Building the Kantorovich potential of four electrons on 9 sites of a square lattice

A finite lattice model has four electrons, at most one per site. The sites are A (1,0), B (1,1), C (0,2), D (1,2), E (2,2), F (0,3), G (1,3), H (2,3), J (3,3):

    A
    B
  C D E
  F G H J

The Coulomb pair energy 100/r is rounded to w = 100, 71, 50, 45, 35, 33, 32, 28 at squared distances r² = 1, 2, 4, 5, 8, 9, 10, 13. The mean occupations are ρ = A 0.1, B 0.45, C 0.4, D 0.95, E 0.7, F 0.25, G 0.6, H 0.45, J 0.1. A plan is a mixture of configurations (lists of occupied sites) with these means, and V is the least mean repulsion of any plan. No quantum state with these occupations has less.

The pair energies are
    B  C   D   E   F   G   H   J
A 100 45  50  45  32  33  32  28
B     71 100  71  45  50  45  35
C        100  50 100  71  45  32
D            100  71 100  71  45
E                 45  71 100  71
F                    100  50  33
G                        100  50
H                            100

Given any potential u on the sites, call a configuration's repulsion minus its sum of u its net energy. If c is the lowest of the 126 net energies, averaging gives V ≥ c + Σ u_i ρ_i. Start from u = 0. The lowest configuration is AEFJ, so V ≥ c = 45 + 32 + 28 + 45 + 71 + 33 = 254.

If every lowest configuration has at most k electrons in a set S, but ρ(S) > k, raising u on S by δ gains δ(ρ(S) − k), until a fuller configuration ties. Each step scans many sets for an S with a large gain. It lists the configurations that are lowest, then one that ties with them soonest and its present net energy.
1. S = BDEGH has ρ = 3.15 but gets 1 from AEFJ. ABGJ has 2 there, at 296, so δ = 42. Now u = (0, 42, 0, 42, 42, 0, 42, 42, 0), c = 212, V ≥ 344.3.
2. S = DE has ρ = 1.65 but gets at most 1 from ABGJ, AEFJ. ADEJ has 2 there, at 339 − 42 − 42 = 255, so δ = 43. Now u = (0, 42, 0, 85, 85, 0, 42, 42, 0), c = 169, V ≥ 372.25.
3. S = BCD has ρ = 1.8 but gets at most 1 from ADEJ, AEFJ. BDFJ has 2 there, at 329 − 42 − 85 = 202, so δ = 33. Now u = (0, 75, 33, 118, 85, 0, 42, 42, 0), c = 136, V ≥ 398.65.
4. S = CDFG has ρ = 2.2 but gets at most 2 from ADEJ, BDFJ. CDGJ has 3 there, at 398 − 33 − 118 − 42 = 205, so δ = 69. Now u = (0, 75, 102, 187, 85, 69, 111, 42, 0), c = −2, V ≥ 412.45.
5. S = BDEGH has ρ = 3.15 but gets 2 from BDFJ, CDGJ. BDGJ has 3 there, at 380 − 75 − 187 − 111 = 7, so δ = 9. Now u = (0, 84, 102, 196, 94, 69, 120, 51, 0), c = −20, V ≥ 422.8.
6. S = EHJ has ρ = 1.25 but gets 1 from BDFJ, BDGJ, CDEG, CDGJ. CDEJ has 2 there, at 398 − 102 − 196 − 94 = 6, so δ = 26. Now u = (0, 84, 102, 196, 120, 69, 120, 77, 26), c = −46, V ≥ 429.3.
7. S = BDEGH has ρ = 3.15 but gets at most 3 from BDFJ, BDGJ, CDEG, CDEJ, CDGJ, DEFJ. BDEG has 4 there, at 492 − 84 − 196 − 120 − 120 = −28, so δ = 18. Now u = (0, 102, 102, 214, 138, 69, 138, 95, 26), c = −100, V ≥ 432.
8. S = EHJ has ρ = 1.25 but gets 1 from BDEG, BDGJ, CDEG. CDEH has 2 there, at 466 − 102 − 214 − 138 − 95 = −83, so δ = 17. Now u = (0, 102, 102, 214, 155, 69, 138, 112, 43), c = −117, V ≥ 436.25.
9. S = AGH has ρ = 1.15 but gets 1 from BDEG, BDGJ, CDEG, CDEH. ADEG has 2 there, at 399 − 214 − 155 − 138 = −108, so δ = 9. Now u = (9, 102, 102, 214, 155, 69, 147, 121, 43), c = −126, V ≥ 437.6.
10. S = FGH has ρ = 1.3 but gets 1 from ADEG, BDEG, BDGJ, CDEG, CDEH. BDFH has 2 there, at 382 − 102 − 214 − 69 − 121 = −124, so δ = 2. Now u = (9, 102, 102, 214, 155, 71, 149, 123, 43), c = −128, V ≥ 438.2.
11. S = GH has ρ = 1.05 but gets 1 from ADEG, BDEG, BDFH, BDGJ, CDEG, CDEH. BDGH has 2 there, at 466 − 102 − 214 − 149 − 123 = −122, so δ = 6. Now u = (9, 102, 102, 214, 155, 71, 155, 129, 43), c = −134, V ≥ 438.5.
12. S = EFGHJ has ρ = 2.1 but gets 2 from ADEG, BDEG, BDFH, BDGH, BDGJ, CDEG, CDEH. DEFH has 3 there, at 437 − 214 − 155 − 71 − 129 = −132, so δ = 2. Now u = (9, 102, 102, 214, 157, 73, 157, 131, 45), c = −138, V ≥ 438.7.
13. S = ABCEFGHJ has ρ = 3.05 but gets 3 from ADEG, BDEG, BDFH, BDGH, BDGJ, CDEG, CDEH, DEFH. BCEG has 4 there, at 384 − 102 − 102 − 157 − 157 = −134, so δ = 4. Now u = (13, 106, 106, 214, 161, 77, 161, 135, 49), c = −150, V ≥ 438.9.

The lowest configurations can now be mixed into ρ, and such a plan attains the bound:
probability | configuration | repulsion | sum of u
0.2 | CDEG | 100 + 50 + 71 + 100 + 100 + 71 = 492 | 642
0.15 | BDFH | 100 + 45 + 45 + 71 + 71 + 50 = 382 | 532
0.15 | CDEH | 100 + 50 + 45 + 100 + 71 + 100 = 466 | 616
0.1 | ADEG | 50 + 45 + 33 + 100 + 100 + 71 = 399 | 549
0.1 | BDEG | 100 + 71 + 50 + 100 + 100 + 71 = 492 | 642
0.1 | BDGJ | 100 + 50 + 35 + 100 + 45 + 50 = 380 | 530
0.1 | DEFH | 100 + 71 + 71 + 45 + 100 + 50 = 437 | 587
0.05 | BCEG | 71 + 71 + 50 + 50 + 71 + 71 = 384 | 534
0.05 | BDGH | 100 + 50 + 45 + 100 + 71 + 100 = 466 | 616
Hence V = 0.2·492 + 0.15·382 + 0.15·466 + 0.1·399 + 0.1·492 + 0.1·380 + 0.1·437 + 0.05·384 + 0.05·466 = 438.9, which is 80.47 below the mean field, Σ_{i<j} w_ij ρ_i ρ_j = 519.37. Relative to that 80.47, the gap was 230% initially, 50% after step 3, 8.6% after step 7, 0.87% after step 10 and 0.25% after step 12.

Other starting points would have given:
trial potential | u, rounded | lowest | V ≥ | gap
the Hartree potential Σ_{j≠i} w_ij ρ_j | 187, 248, 258, 274, 257, 248, 274, 261, 207 | BCGJ | 360.25 | 98%
the Fermi–Amaldi potential, 3/4 of Σ_{j≠i} w_ij ρ_j | 140, 186, 193, 206, 193, 186, 205, 196, 155 | ACGJ | 344.9 | 117%
the potential of ρ less the one unit of charge nearest the site (its own first) | 120, 193, 198, 269, 227, 173, 234, 206, 130 | BCEG | 413.85 | 31%